Certified correlations of the spin-½ Heisenberg ladder with second-neighbour leg bonds

Each cell n ∈ ℤ has spins aₙ and bₙ of length ½ (ħ = 1), and

H = Σₙ [aₙ·aₙ₊₁ + bₙ·bₙ₊₁ + 0.5 aₙ·bₙ + 0.75 (aₙ·aₙ₊₂ + bₙ·bₙ₊₂)].

Bound the mean of O = aₙ·bₙ₊₁, averaged over n, in every ground state, and then other correlations.

Bounds are rounded outwards (lower ones down, upper ones up). Widths come from the printed bounds.

The spectrum of O runs from −0.75 to 0.25. A matrix-product state of bond dimension χ = 48 has energy at most U = −0.8903 per cell. A ground state of H is a trial state for H + tΣₙO, so if that operator's energy is at least L(t), then t⟨O⟩ ≥ L(t) − U.

For t = 1, that operator is the sum of the translates of

K = 0.55 a₁·a₂ + 0.45 a₂·a₃ + 0.45 b₁·b₂ + 0.55 b₂·b₃ + 0.24 a₁·b₁ + 0.02 a₂·b₂ + 0.24 a₃·b₃ + 0.75 a₁·a₃ + 0.75 b₁·b₃ + 0.5 a₁·b₂ + 0.5 a₂·b₃.

The sectors of K begin at −1.381 for total spin 0, −1.383 for 1, −0.281 for 2 and 1.25 for 3. So ⟨O⟩ ≥ (−1.383 + 0.8903)/1 ≥ −0.493.

Averaged over translations, any state's density matrix on the consecutive sites b₁, a₂, b₂, a₃, b₃, a₄, b₄, a₅, b₅, a₆ (written b₁…a₆) has equal marginals on its first and last eight spins. Minimizing the energy over all such matrices, at round values of t picked with hindsight from the optimization below, gives:

t | L(t) | ⟨O⟩
−2 | −1.327 | ≤ 0.219
−1 | −1.100 | ≤ 0.210
−0.5 | −1.002 | ≤ 0.224
0.2 | −0.9348 | ≥ −0.223
0.5 | −0.959 | ≥ −0.138
1 | −1.123 | ≥ −0.233

With t optimized for each side, and shown rounded, the interval closes as follows. Each row rests on separate certificates, which are not printed. At infinite t, H drops out, which leaves a bound on O alone, such as an end of its spectrum. Widths are fractions of the operator's spectral range.

best cluster tried of each length, by L(0) | L(0) | best t (lower, upper) | ⟨O⟩ | width | time
a₁…b₃ | −1.176 | 1.34, −∞ | −0.479 to 0.25 | 73% | 0.08 s
a₁…a₄ | −1.162 | 1.202, −7.41 | −0.414 to 0.246 | 66% | 0.1 s
a₁…b₄ | −1.162 | 1.21, −4.5 | −0.413 to 0.243 | 66% | 0.1 s
a₁…a₅ | −1.022 | 0.829, −1.64 | −0.259 to 0.226 | 49% | 0.3 s
b₁…a₆ | −0.942 | 0.453, −0.91 | −0.135 to 0.209 | 34% | 1 s

Without any U, b₁…a₆ allows −0.75 to 0.25; with U = −0.562 (χ = 1), −0.551 to 0.25; with U = −0.679 (χ = 2), −0.444 to 0.25; with U = −0.825 (χ = 4), −0.255 to 0.246; with U = −0.855 (χ = 8), −0.205 to 0.236.

The same method bounds other means. The last two columns, from the density matrix that gives L(0) and from the trial state, are uncertified.

operator | spectral range | proved on b₁…a₆ | width | at L(0) | trial state
aₙ·aₙ₊₁ | 1 | −0.306 to −0.026 | 28% | −0.160 | −0.186
aₙ·bₙ | 1 | −0.520 to −0.018 | 50% | −0.281 | −0.354
aₙ·aₙ₊₂ | 1 | −0.471 to −0.083 | 39% | −0.321 | −0.227
bₙ·aₙ₊₁ | 1 | −0.141 to 0.205 | 35% | 0.062 | 0.084
aₙ·bₙ₊₁ | 1 | −0.135 to 0.209 | 34% | 0.063 | 0.084
bₙ·aₙ₊₂ | 1 | −0.087 to 0.247 | 33% | 0.137 | 0.120
bₙ·aₙ₊₃ | 1 | −0.329 to 0.098 | 43% | −0.128 | −0.096
aₙ·aₙ₊₃ | 1 | −0.060 to 0.25 | 31% | 0.199 | 0.115
aₙ·bₙ₊₃ | 1 | −0.422 to 0.098 | 52% | −0.160 | −0.095

The signs of ⟨bₙ·aₙ₊₁⟩, ⟨aₙ·bₙ₊₁⟩, ⟨bₙ·aₙ₊₂⟩, ⟨bₙ·aₙ₊₃⟩, ⟨aₙ·aₙ₊₃⟩ and ⟨aₙ·bₙ₊₃⟩ stay open.